Moment hierarchy for the spin-1 Heisenberg model on a partly bond-decorated ruby lattice, J = (1, 1)

Spins 1 sit on the infinite ruby lattice with an extra site on each bond of one kind. Its 2D cell has twelve sites (A1 to A6, B1 to B6), and A6(0,1) is A6 shifted by (0,1) cells. Each cell's 18 bonds form two symmetry classes:
class 1, J₁ = 1: A1–B1, A1–B2, A2–B3, A2–B4, A3–B2, A3–B6, A4–B4, A4–B5, A5–B1, A5–B6, A6–B3, A6–B5 (making hexagons)
class 2, J₂ = 1: A1–A2, A1–A6(0,1), A2–A3(−1,0), A3–A4(0,1), A4–A5, A5–A6(1,0) (original bonds, making hexagons)
H = Σ J Sᵢ·Sⱼ counts each bond once, with ħ = 1. Bound the ground-state energy per site, e.

Bounds and proved ranges are rounded outwards (lower ends down, upper ends up), and a tiny safety margin can shift even round values. Gaps and percentages come from the printed numbers.

Let c₁, c₂ be the means of ⟨S·S⟩ over each class. Then e = c₁ + 0.5 c₂. Squares give a first bound. Their four-spin terms cancel by S×S = iS, and an unbonded pair is given its extreme S·S.
Let S be A1's spin, and L₁ the sum over B1, B2 and L₂ the sum over A2, A6(0,1). For U = −3.77 S − L₁ − 0.46 L₂ + iS×(L₁ + 0.46 L₂) and V = 3.77 + S·(L₁ + 0.46 L₂),
  0 ≤ U†·U + V² = 42.6387 + 19.62 S·L₁ + 9.7704 S·L₂ + 3L₁² + 2.76 L₁·L₂ + 0.6348 L₂².
On average S·L₁ = 2c₁, S·L₂ = 2c₂, L₁² ≤ 6, L₁·L₂ ≤ 4 and L₂² ≤ 6, so 39.24 c₁ + 19.5408 c₂ ≥ −75.4875.
Multiplying by 0.02548 gives e ≥ −1.92343 + R, with the remainder R = 0.00017 c₁ + 0.00211 c₂ (rounded away from zero). Since c₁ ≥ −2 and c₂ ≥ −2, R ≥ −0.00456. So e ≥ −1.9280.

Any state bounds e from above. These repeat a unit along the given cell vectors, perhaps with commuting or disjoint gates on top, so that interval arithmetic can evaluate them on the infinite lattice.
optimized unit | repeated by | e ≤
twelve unentangled spins | (1,0) (0,1) | −1.5 + 10⁻⁶
twelve spins with 18 commuting gates exp(−iθSᶻSᶻ), one a bond, in local axes | (1,0) (0,1) | −1.7475
one 10-site, one 8-site and one 6-site cluster | (1,0) (1,−2) | −1.7087
one 10-site, one 8-site and one 6-site cluster joined by five 3-site gates | (1,0) (1,−2) | −1.7713

The matrix ⟨P†Q⟩ over any list of operators is positive semidefinite in every state. A ground state averaged over symmetries keeps its energy, so entries can be equated under translations and 12 point operations, and many vanish or coincide by spin symmetries and time reversal. Optimizing over the remaining entries, or moments, is a semidefinite program, whose dual certificate is verified in interval arithmetic. Lists are centred on A1 and B1, with 1 included, and reach is the sum of an operator's sites' distances from the centre, in bonds. For example, with A1, B1, A2 as sites 0 to 2, the matrix's real part, summed over components, includes
P \ Q | S₀ | S₁ | S₂ | iS₀×S₁ | iS₀×S₂
S₀ | 2 | c₁ | c₂ | −c₁ | −c₂
S₁ | c₁ | 2 | ⟨S₁·S₂⟩ | c₁ | 0
S₂ | c₂ | ⟨S₁·S₂⟩ | 2 | 0 | c₂
iS₀×S₁ | −c₁ | c₁ | 0 | 4 − c₁ − ⟨(S₀·S₁)²⟩ | 2⟨S₁·S₂⟩ − Re⟨(S₀·S₁)(S₀·S₂)⟩
iS₀×S₂ | −c₂ | 0 | c₂ | 2⟨S₁·S₂⟩ − Re⟨(S₀·S₁)(S₀·S₂)⟩ | 4 − c₂ − ⟨(S₀·S₂)²⟩

rung | operators added (how many at each centre) | moments | e ≥ | relative gap to −1.7713 | uncertified c₁, c₂ | seconds
1 | Sᵢ to reach 1 (5+3) | 7 | −3.0001 | 69% | −2.00, −2.00 | <0.1
2 | Sᵢ to reach 4 (42+36) | 92 | −3.0001 | 69% | −2.00, −2.00 | <0.1
3 | Sᵢ·Sⱼ on bonds to reach 5 (28+22) | 175 | −3.0001 | 69% | −2.00, −2.00 | <0.1
4 | Sᵢ×Sⱼ on bonds to reach 5 (28+22) | 327 | −1.8767 | 6.0% | −1.31, −1.12 | 0.2
5 | rank-2 SᵢSⱼ on bonds to reach 5 (28+22) | 327 | −1.8767 | 6.0% | −1.31, −1.12 | 0.2
6 | products of spins two steps apart to reach 2 (42+21) | 765 | −1.8341 | 3.5% | −1.30, −1.07 | 0.7
7 | three-spin products to reach 3 (56+28) | 1369 | −1.8264 | 3.1% | −1.29, −1.07 | 2
8 | Sᵢ to reach 7 (121+112); Sᵢ·Sⱼ on bonds to reach 7 (50+42); Sᵢ×Sⱼ on bonds to reach 9 (82+66); rank-2 SᵢSⱼ on bonds to reach 7 (50+42); products of spins two steps apart to reach 4 (120+87) | 4379 | −1.8167 | 2.6% | −1.29, −1.06 | 39
Rank 2 is the symmetric traceless part of the tensor product, and pairs two steps apart get all three products. Three-spin products live on connected triples, as Sᵢ(Sⱼ·Sₖ) and Sᵢ·(Sⱼ×Sₖ). The levels of a two-arm star require 2c₂ ≥ −3, but rungs 1, 2 and 3 have −4.00, −4.00 and −4.00. Rung 4 has −2.24.

Starting from rung 7's −1.8264, each group of operators is either dropped or extended by one shell, and the extensions' gains were used to choose rung 8:
operators | e ≥ if dropped | next reach (how many) | moments | e ≥ if extended
Sᵢ | −1.8713 | 5 (65+54) | 1686 | −1.8234
Sᵢ·Sⱼ on bonds | −1.8304 | 7 (50+42) | 1535 | −1.8264
Sᵢ×Sⱼ on bonds | −1.8663 | 7 (50+42) | 1701 | −1.8228
rank-2 SᵢSⱼ on bonds | −1.8264 | 7 (50+42) | 1867 | −1.8264
products of spins two steps apart | −1.8360 | 4 (120+87) | 2205 | −1.8233
three-spin products | −1.8341 | 5 (80+52) | 2040 | −1.8254
Dropping Sᵢ costs most, 0.0449 or 81% of that rung's gap. Of the extensions that were run, that of Sᵢ×Sⱼ on bonds gains most, 0.0036 or 6.5% of that rung's gap.

Rung 8 raises the −1.9280 worked out above to −1.8167, with a separate certificate that isn't printed. So −1.8167 ≤ e ≤ −1.7713, which is 0.2713 to 0.3167 below the unentangled state's −1.5. Quantum Monte Carlo on 768 sites at temperature 1/20 gives an uncertified −1.7951 ± 0.0003, 48% of the way from the lower bound to the upper. Minimizing and maximizing a mean under rung 7 and e ≤ −1.7713 bounds it too.
symmetry-averaged mean | rung 8, uncertified | best trial state | proved range
c₁ | −1.285 | −1.264 | −1.386 to −1.142
c₂ | −1.063 | −1.015 | −1.259 to −0.770
S·S on A1–A3 (2 steps) | 0.845 | not run | 0.522 to 0.987
S·S on A1–B4 (2 steps) | 0.861 | not run | 0.590 to 0.981
S·S on A1–B6 (3 steps) | −0.861 | not run | −1.201 to −0.413
S·S on A1–A4 (3 steps) | −0.773 | not run | −1.110 to −0.334
S·S on A1–B5 (4 steps) | 0.804 | not run | not run

At other values of J₂, rung 7 and a state with commuting gates, its repeating unit and angles chosen afresh for each row, give these bounds, beside the rung's uncertified means:
J₂ | e ≥ | e ≤ | relative gap | c₁ | c₂ | S·S on A1–A3
0.25 | −1.4867 | −1.3797 | 7.8% | −1.41 | −0.63 | 0.87
0.5 | −1.5815 | −1.4935 | 5.9% | −1.37 | −0.86 | 0.87
0.75 | −1.6976 | −1.6169 | 5.0% | −1.33 | −0.99 | 0.86
1.25 | −1.9635 | −1.8834 | 4.3% | −1.26 | −1.12 | 0.84
1.5 | −2.1065 | −2.0235 | 4.1% | −1.23 | −1.16 | 0.83
2 | −2.4050 | −2.3123 | 4.0% | −1.19 | −1.22 | 0.80